Smearing bounds for an electron gas in three bands

Point charges Z fill space on a rigid background of charge density −3/(4πr_s³), with Coulomb forces, in Hartree units. We bound the ground-state energy per particle, ε, at r_s = 0.3, 1.5, 5 and 30.

Species | Fixed share | Z | Principal masses | Statistics
A | 0.5 | 1 | 1 | Fermi, four flavours
B | 0.4 | 1 | 2, 2, 4 | Fermi, eight flavours
C | 0.1 | 1 | 5, 5, 25 | Fermi, twelve flavours

Bounds are rounded outwards (lower ones down, upper ones up), and each species' trial energy is rounded up. Gaps come from the printed numbers.

Following Lieb and Narnhofer, smear each charge over a radius R, with a share Q(y) of it within yR. By Newton's theorem that lowers the repulsion, and with the self-energies Z²α/R added the electrostatic energy is positive. Here α = (1 + ∫₀¹Q²/y² dy)/2. The background costs ZβR²/(2r_s³) more, with β = ∫₀¹y² dQ. The best R = r_s∛(Zα/β) bounds the potential energy by −cZ^(5/3)/r_s, where c = (3/2)∛(α²β).

(a) The density ∝ (1 + 2y²)/y has Q = (1/2)y² + (1/2)y⁴, so Q²/y² = (1/4)y² + (1/2)y⁴ + (1/4)y⁶. Then 2α = 1 + 1/12 + 1/10 + 1/28 = 128/105, and β = 1/4 + 1/3 = 7/12. So ∛(α/β) = 1.015 and c ≤ 0.9010.

(b) The density ∝ y³(1 + 5y)(1 − y⁵) has Q = (154/345)y⁶ + (44/23)y⁷ − (28/115)y¹¹ − (77/69)y¹², so Q²/y² = (23716/119025)y¹⁰ + (13552/7935)y¹¹ + (1936/529)y¹² − (8624/39675)y¹⁵ − (45892/23805)y¹⁶ − (6776/1587)y¹⁷ + (784/13225)y²⁰ + (4312/7935)y²¹ + (5929/4761)y²². Then 2α = 1 + 2156/119025 + 3388/23805 + 1936/6877 − 539/39675 − 45892/404685 − 3388/14283 + 112/39675 + 196/7935 + 5929/109503 = 84175259/72600489, and β = 77/230 + 308/207 − 308/1495 − 22/23 = 3553/5382. So ∛(α/β) = 0.9576 and c ≤ 0.9081.

(c) The density ∝ y(1 + 4y)(1 − y²) has Q = (105/131)y⁴ + (336/131)y⁵ − (70/131)y⁶ − (240/131)y⁷, so Q²/y² = (11025/17161)y⁶ + (70560/17161)y⁷ + (98196/17161)y⁸ − (97440/17161)y⁹ − (156380/17161)y¹⁰ + (33600/17161)y¹¹ + (57600/17161)y¹². Then 2α = 1 + 1575/17161 + 8820/17161 + 32732/51483 − 9744/17161 − 156380/188771 + 2800/17161 + 57600/223093 = 9325204/7362069, and β = 70/131 + 240/131 − 105/262 − 560/393 = 425/786. So ∛(α/β) = 1.054 and c ≤ 0.9013.

The uniform ball has α = β = 3/5 and c = 9/10, the best of these. Ideal Fermi seas, with the masses' geometric mean, bound the kinetic energy by (0.5 × 0.43850 + 0.4 × 0.094472 + 0.1 × 0.0084324)/r_s² = 0.25788/r_s². From above, fermions take the best of a Fermi sea, a polarized one and a polarized determinant of Gaussians on a bcc lattice. The species are either mixed but independent, or apart in neutral domains, and the table has each one's energy per particle.

r_s | 0.3 | 1.5 | 5 | 30
ε ≥, (a) | −0.138 | −0.4861 | −0.1699 | −0.02975
ε ≥, (b) | −0.162 | −0.4908 | −0.1714 | −0.02999
ε ≥, (c) | −0.139 | −0.4863 | −0.1700 | −0.02976
ε ≥, uniform balls | −0.135 | −0.4854 | −0.1697 | −0.02972
A mixed | 3.911 (sea) | 0.0025 (sea) | −0.0474 (polarized) | −0.01723 (crystal)
B mixed | 0.349 (sea) | −0.1126 (polarized) | −0.0775 (crystal) | −0.01827 (crystal)
C mixed | −0.354 (polarized) | −0.1786 (crystal) | −0.0668 (crystal) | −0.01275 (crystal)
ε ≤, mixed | 2.060 | −0.0616 | −0.0613 | −0.01719
A apart | 6.523 (sea) | 0.0670 (sea) | −0.0452 (polarized) | −0.02074 (crystal)
B apart | 0.982 (sea) | −0.1130 (sea) | −0.0931 (crystal) | −0.02396 (crystal)
C apart | −0.360 (sea) | −0.2872 (crystal) | −0.1278 (crystal) | −0.02636 (crystal)
ε ≤, apart | 3.619 | −0.0404 | −0.0726 | −0.02259
best gap/(0.9/r_s) | 73% | 71% | 54% | 24%